Where the heavier nuclei go in HeH₅⁶⁺ as a piece of the square lattice

Sites 1–6 are fixed in the xy plane at (0,0), (0,1), (0,2), (1,1), (2,1) and (3,1), in units of 1.1. Arrangement I has He on 1; II has He on 2; III has He on 4; IV has He on 5; V has He on 6. The other sites hold protons. An electron in ℝ³ has H = −½Δ − Σ Zᵢ/rᵢ in atomic units, Zᵢ being the 6 charges and rᵢ its distances to them. How do I, II, III, IV and V rank by the ground energy E, and by E + U with the nuclear repulsion U?

Bounds are rounded outwards (lower ones down, upper ones up). Differences and the percentage come from the printed bounds.

First, each one's point group, its repulsion, and the upper bound from an atomic orbital exp(−Zᵢrᵢ) on the best site:
I (Cs): U = 6/1.1 + 3/√2.42 + 4/2.2 + 3/√6.05 + 1/3.3 + 3/√12.1 is in [11.58634, 11.58635]. Site 1 feels the potential 1/1.1 + 1/1.56 + 1/2.2 + 1/2.46 + 1/3.48 ≈ 2.70, and gives E ≤ −4.65.
II (C₂v): U = 8/1.1 + 2/√2.42 + 4/2.2 + 2/√6.05 + 2/3.3 + 2/√12.1 is in [12.37069, 12.37070]. Site 2 feels the potential 3/1.1 + 1/2.2 + 1/3.3 ≈ 3.48, and gives E ≤ −5.37.
III (C₂v): U = 7/1.1 + 4/√2.42 + 4/2.2 + 2/√6.05 + 1/3.3 + 2/√12.1 is in [12.44422, 12.44423]. Site 4 feels the potential 2/1.1 + 2/1.56 + 1/2.2 ≈ 3.55, and gives E ≤ −5.47.
IV (C₂v): U = 7/1.1 + 2/√2.42 + 4/2.2 + 4/√6.05 + 1/3.3 + 2/√12.1 is in [11.97168, 11.97169]. Site 5 feels the potential 2/1.1 + 1/2.2 + 2/2.46 ≈ 3.09, and gives E ≤ −5.01.
V (C₂v): U = 6/1.1 + 2/√2.42 + 4/2.2 + 2/√6.05 + 2/3.3 + 4/√12.1 is in [11.12747, 11.12748]. Site 6 feels the potential 1/1.1 + 1/2.2 + 1/3.3 + 2/3.48 ≈ 2.24, and gives E ≤ −4.20.

By Lieb's monotonicity theorem, E can't fall if none of the 15 distances shrinks. No matching of equal nuclei does that for any two of I, II, III, IV and V.

Write E = −k²/2. Relative to −½Δ + k²/2, each k/rᵢ has the eigenvalue 1/n on the nth shell of Sturmians (hydrogen orbitals with exponent k) about its site. Raising these to 1/(N+1) past shell N can only strengthen the attraction, and dropping them only weaken it, so finite matrices enclose E (Birman–Schwinger). The table has these enclosures, and how many of the 10 pairs they order.
N | I | II | III | IV | V | by E | by E+U | time
2 | [−6.85, −3.44] | [−7.03, −3.87] | [−6.96, −3.77] | [−6.92, −3.42] | [−6.83, −3.01] | 0 | 0 | 0.2 s
4 | [−5.34, −4.54] | [−5.83, −4.99] | [−5.77, −5.12] | [−5.46, −4.65] | [−5.04, −4.08] | 1 | 0 | 0.2 s
6 | [−5.12, −4.86] | [−5.63, −5.32] | [−5.64, −5.46] | [−5.25, −5.02] | [−4.67, −4.41] | 8 | 5 | 0.4 s
8 | [−5.065, −4.970] | [−5.58, −5.45] | [−5.604, −5.537] | [−5.200, −5.106] | [−4.597, −4.496] | 9 | 6 | 1.3 s
10 | [−5.049, −5.000] | [−5.554, −5.497] | [−5.593, −5.557] | [−5.184, −5.134] | [−4.577, −4.523] | 10 | 7 | 2.9 s

N = 10 leaves open I/V, II/III, II/IV in E + U. The ground state is invariant under its point group, and the same shells give a floor ρ under the second invariant level. So an invariant Gaussian trial function with variance σ² has Temple's E ≥ ⟨H⟩ − σ²/(ρ − ⟨H⟩).
I: 492 functions (33 s) give E ≤ ⟨H⟩ ≤ −5.030292 and σ² ≤ 0.000138; with ρ = −4.05, E(I) ≥ −5.030292 − 0.000138/0.980292 ≥ −5.03044.
II: 322 functions (21 s) give E ≤ ⟨H⟩ ≤ −5.534478 and σ² ≤ 0.000175; with ρ = −3.99, E(II) ≥ −5.534478 − 0.000175/1.544478 ≥ −5.53460.
III: 322 functions (21 s) give E ≤ ⟨H⟩ ≤ −5.579359 and σ² ≤ 0.000160; with ρ = −4.05, E(III) ≥ −5.579359 − 0.000160/1.529359 ≥ −5.57947.
IV: 322 functions (22 s) give E ≤ ⟨H⟩ ≤ −5.164939 and σ² ≤ 0.000136; with ρ = −4.28, E(IV) ≥ −5.164939 − 0.000136/0.884939 ≥ −5.16510.
V: 322 functions (23 s) give E ≤ ⟨H⟩ ≤ −4.554521 and σ² ≤ 0.000130; with ρ = −4.22, E(V) ≥ −4.554521 − 0.000130/0.334521 ≥ −4.55491.

With the best bounds above, the differences in E are II − III in [0.04475, 0.04500], IV − II in [0.36937, 0.36967], I − IV in [0.13449, 0.13481] and V − I in [0.47538, 0.47592]. So III < II < IV < I < V. The widest enclosure is 0.038% of the least difference between III and V, 1.024449. The differences in E + U are V − I in [0.01650, 0.01706], IV − V in [0.23362, 0.23420], II − IV in [0.02933, 0.02965] and III − II in [0.02852, 0.02879]. So I < V < IV < II < III. I beats V although its nuclei repel more.